The ground-state spin of Fe₉ as a 9-site fragment of the face-centred cubic lattice

All 9 sites are Fe³⁺ (s = 5/2). H = Σ J Sᵢ·Sⱼ over 12 bonds (model values, cm⁻¹):
J = 30 on 1–4, 1–5, 2–3, 2–5, 2–6, 4–5, 4–8, 5–6, 5–8, 5–9, 6–9, 7–8
Without diagonalizing, which total spin from 1/2 to 45/2 has the least energy E(S)? M is the total Sᶻ.

Bounds are rounded outwards (lower ones down, upper ones up). Differences and the percentage come from the printed bounds.

Lieb–Mattis fails on the loop 1–4–5–1, with its 3 antiferromagnetic bonds. A best collinear state turns 3…7 down and frustrates 4–5, 5–6, for an energy −2250 + 2×375 = −1500 and |M| = 5/2.

S(A) sums the spins on the sites A, and a ⊗ b → c gives the sizes of two spins and of their sum. In a coupled state Sᵢ acts as gᵢS(A) (projection theorem), with g = 1 at first. Joining A to B adds the energy K times the product S(A)·S(B), where K = Σ J gᵢgⱼ over the bonds between them:
  Align S(1,8) to 5: g = 1/2.
  Align S(2,9) to 5: g = 1/2.
  Align S(3,6) to 5: g = 1/2.
  Align S(5,7) to 5: g = 1/2.
  S(1,8) with S₄, 5 ⊗ 5/2 → 5/2: product (8.75 − 30 − 8.75)/2 = −15, K = 2×30×(1/2) = 30, energy −450; g scales by (30 − 15)/8.75 = 12/7 and −5/7.
  S(1,4,8) with S(5,7), 5/2 ⊗ 5 → 5/2: product (8.75 − 8.75 − 30)/2 = −15, K = 3×30×(1/2)×(6/7) + 30×(−5/7)×(1/2) = 195/7, energy −2925/7; g scales by (8.75 − 15)/8.75 = −5/7 and 12/7.
  S(1,4,5,7,8) with S(3,6), 5/2 ⊗ 5 → 15/2: product (63.75 − 8.75 − 30)/2 = 12.5, K = 30×(1/2)×(6/7) = 90/7, energy 1125/7; g scales by (8.75 + 12.5)/63.75 = 1/3 and 2/3.
  S(1,3…8) with S(2,9), 15/2 ⊗ 5 → 5/2: product (8.75 − 63.75 − 30)/2 = −42.5, K = 3×30×(1/3)×(1/2) + 2×30×(2/7)×(1/2) = 165/7, energy −14025/14.
So min E ≤ −450 − 2925/7 + 1125/7 − 14025/14 = −23925/14, with S = 5/2. A matrix-product state certifies E(5/2) ≤ −1755.3. Any sector with a lower bound above that is out.

Split H − 116M into solvable pieces, whose minima add up to a lower bound. M′ is a piece's own M:
  20 S₁·S₄ − 59M′ is least at 5/2 ⊗ 5/2 → 2: 20×(−5.75) − 59×2 = −233; likewise S₆·S₉
  28 S₂·S₃ − 84M′ is least at 5/2 ⊗ 5/2 → 2: 28×(−5.75) − 84×2 = −329; likewise S₇·S₈
  8 S₂·S₆ − 8M′ is least at 5/2 ⊗ 5/2 → 0: 8×(−8.75) − 8×0 = −70; likewise S₄·S₈
  2 S₂·S(3,6) − 7M′ is least at 5/2 ⊗ 5 → 5/2: 2×(−15) − 7×(5/2) = −47.5; likewise S₈·S(4,7)
  10 S₅·S(1,9) − 32M′ is least at 5/2 ⊗ 5 → 5/2: 10×(−15) − 32×(5/2) = −230
  10 S₅·S(1,2,8,9) is least at 5/2 ⊗ 10 → 15/2: 10×(−27.5) = −275
  5 S(1,4,5)² − 25M′ is least at spin 3/2: 5×3.75 − 25×(3/2) = −18.75; likewise S(5,6,9)²
  10 S(2,5,6)² − 17M′ is least at spin 1/2: 10×0.75 − 17×(1/2) = −1; likewise S(4,5,8)²
Bonds in several pieces get their full J: 20 + 10 = 30 on 1–4, 2–5, 4–5; 3×10 = 30 on 1–5; 28 + 2 = 30 on 2–3; 20 + 8 + 2 = 30 on 2–6 (and bonds equivalent by symmetry). The pieces' fields total 59 + 32 + 25 = 116 on 1, 9; 84 + 17 + 8 + 7 = 116 on 2, 8; 84 + 7 = 91 on 3, 7; 59 + 25 + 17 + 8 + 7 = 116 on 4, 6; 32 + 2×25 + 2×17 = 116 on 5. The field missing on single spins costs at most 2×25×(5/2) = 125. Subtract the squares' s(s+1) terms, 787.5. The sum is −2×233 − 2×329 − 2×70 − 2×47.5 − 230 − 275 − 2×18.75 − 2×1 − 125 − 787.5 = −2816, so at M = S, E(S) ≥ −2816 + 116S. That reaches −1755.3 at S ≈ 9.14, and excludes S ≥ 19/2.

A moment bound minimizes ⟨H⟩ requiring only ⟨O†O⟩ ≥ 0 for spin polynomials O of a given degree (at degree 3, scalars and vectors on connected sites), and that S² acts as S(S+1) in the moments used. Optimality adds two facts about a sector's lowest state: ⟨[H, Sᵢ·Sⱼ×Sₖ]⟩ = 0, and ⟨[O, [H, O]]⟩ ≥ 0 for O = Σ c Sᵢ·Sⱼ. Certified bounds on E(S) (costs are for S = 5/2), with a dash where one wasn't run:
S | multiplets | degree 1 (20 moments, <0.1 s) ≥ | degree 2 (366, 0.2 s) ≥ | + optimality (366, 0.4 s) ≥ | + degree 3 (1269, 2 s) ≥ | trial ≤
1/2 | 26,775 | −2085.7 | −1750.5 | – | – | –
3/2 | 50,904 | −2096.6 | −1759.3 | −1757.5 | −1750.9 | −1748.0
5/2 | 70,146 | −2100.1 | −1760.8 | −1759.6 | −1755.9 | −1755.3
7/2 | 83,000 | −2073.5 | −1731.2 | −1729.3 | −1722.4 | −1720.7
9/2 | 88,900 | −2037.6 | −1690.8 | – | – | –
11/2 | 88,200 | −1992.3 | −1640.4 | – | – | –
13/2 | 82,005 | −1937.5 | −1579.7 | – | – | –
15/2 | 71,904 | −1872.8 | −1508.3 | – | – | –
17/2 | 59,661 | −1797.8 | −1425.4 | – | – | –
The spins not listed are already excluded.

Degree 1 removes none; degree 2 removes S = 1/2 and 7/2 to 17/2; optimality removes none; degree 3 removes S = 3/2. E(5/2) is enclosed to 0.6 cm⁻¹ (0.034% of 1755.3). So the ground state has S = 5/2, as the collinear state suggests. The lowest level of another spin lies between −1750.9 + 1755.3 = 4.4 and −1748 + 1755.9 = 7.9 cm⁻¹ higher.

Uncertified mean ⟨Sᶻᵢ⟩ at M = S = 5/2 in the last relaxation (trial state in brackets): −1.55 (−1.56) on {1,9}, −1.60 (−1.61) on {2,8}, 1.93 (1.94) on {3,7}, 1.75 (1.75) on {4,6}, 1.44 (1.46) on {5}.